Four bosons in a harmonic trap with a barrier, in one dimension

Four bosons (ħ = m = 1) move in the continuum on the whole line, in the potential v(x) = 0.25x² + exp(−x²). They have the Gaussian repulsion w(r) = 4 exp(−4r²). E is the lowest level, and E′ the second level.

Bounds, including those on v, orbital energies and Onsager's cost, are rounded outwards (lower ones down, upper ones up). Gaps come from the printed numbers.

Cutting the line at ±7 with Neumann conditions can only lower E, and v ≥ 12.250 outside. With one, two, three or four particles out there, their repulsion dropped and the rest bounded as below, the energy is at least 3.984 + 12.250 = 16.234, 2.190 + 2 × 12.250 = 26.690, 0.926 + 3 × 12.250 = 37.676 or 4 × 12.250 = 49.000. So a lower bound for |x| < 7 holds on the whole line, up to 16.234.

Inside the cuts, orbitals 1 to 5 have energies of at least 0.926, 1.295, 2.020, 2.658, 3.351. Dropping w gives E ≥ 4 × 0.926 = 3.704.

Onsager: w is positive definite, so the four particles with countercharges 0.5, 0.7, 0.7 and 0.5 at −2, −0.75, 0.75 and 2 have energy ≥ 0, self-terms included. In place of their repulsion, v gains 0.5w(|x + 2|) + 0.7w(|x + 0.75|) + 0.7w(|x − 0.75|) + 0.5w(|x − 2|), at a cost of ½(4 + 0.5² + 0.7² + 0.7² + 0.5²)w(0) + 0.7w(1.25) + 0.49w(1.5) + 0.7w(2.75) + 0.25w(4) ≤ 10.966. The new levels inside the cuts give E ≥ 4 × 2.523 − 10.966 = −0.874, worse than dropping w.

A preliminary trial state gives E ≤ 6.43. Bazley's inequality w ≥ P[P(w + c)⁻¹P]⁻¹P − c holds for any projection P and shift c > 0. If P keeps the orbital products with energy under the cutoff 6.43 + 6c, all others stay at or above 6.43, and a finite matrix gives the bound. Projected singly, the pairs in the orbitals (1,1,1,1), even or odd under exchange, would trade means for harmonic means:
pair | number | ⟨w⟩ | 1/⟨1/(w + 0.15)⟩ − 0.15
(1,1) even | 6 | 0.831 | 0.097
First order is about 3.704 + 6 × 0.831 ≈ 8.690. The cutoff 7.33 keeps 28 states and gives 4.964. The best trial state's main configurations in the first eight orbitals have these uncertified weights.
orbitals | energy | in that matrix's lowest state | in the best trial state
(1,1,1,1) | 4 × 0.926 = 3.704 | 0.7104 | 0.3713
(1,1,1,3) | 3 × 0.926 + 2.020 = 4.798 | 0.1294 | 0.2517
(1,1,2,2) | 2 × 0.926 + 2 × 1.295 = 4.442 | 0.1363 | 0.1538
(1,1,1,5) | 3 × 0.926 + 3.351 = 6.129 | 0.0017 | 0.0353
(2,2,2,2) | 4 × 1.295 = 5.180 | 0.0084 | 0.0311
(1,1,4,4) | 2 × 0.926 + 2 × 2.658 = 7.168 | 0.0026 | 0.0222
(1,2,3,4) | 0.926 + 1.295 + 2.020 + 2.658 = 6.899 | 0.0020 | 0.0210
all others | – | 0.0092 | 0.1136

Rayleigh–Ritz with walls at ±7 gives upper bounds, and gaps are relative to w's effect, 2.59.
c | cutoff | Neumann states | lower | upper | gap | time
0.15 | 7.33 | 28 | 4.96 | 6.55 | 61% | 30 ms
0.5 | 9.43 | 79 | 5.64 | 6.47 | 32% | 40 ms
1 | 12.43 | 229 | 6.06 | 6.35 | 11% | 60 ms
2 | 18.43 | 1062 | 6.244 | 6.295 | 2.0% | 0.49 s
At the fixed cutoff 12.43, c = 0.05 gives 5.27, c = 0.5 gives 5.92, c = 1 gives 6.06 and c = 1.1 gives only the omitted states' 12.43 − 6 × 1.1 = 5.83. Altogether 6.244 ≤ E ≤ 6.295.

The same method encloses the other states.
state | bound without w (inside the cuts) | main orbitals and weight | lower | upper | minus E
second level | 4.073 | (1,1,1,2), 25% | 6.902 | 6.957 | [0.607, 0.713]
third level | 4.442 | (1,1,1,1), 21% | 7.448 | 7.506 | [1.153, 1.262]

Other repulsions give:
w | E | E′ − E
0.4 exp(−4r²) | [4.1465, 4.1506] | [0.4519, 0.4654]
exp(−4r²) | [4.650, 4.687] | [0.503, 0.579]
2 exp(−4r²) | [5.299, 5.373] | [0.532, 0.684]
6 exp(−4r²) | [6.76, 6.90] | [0.40, 0.87]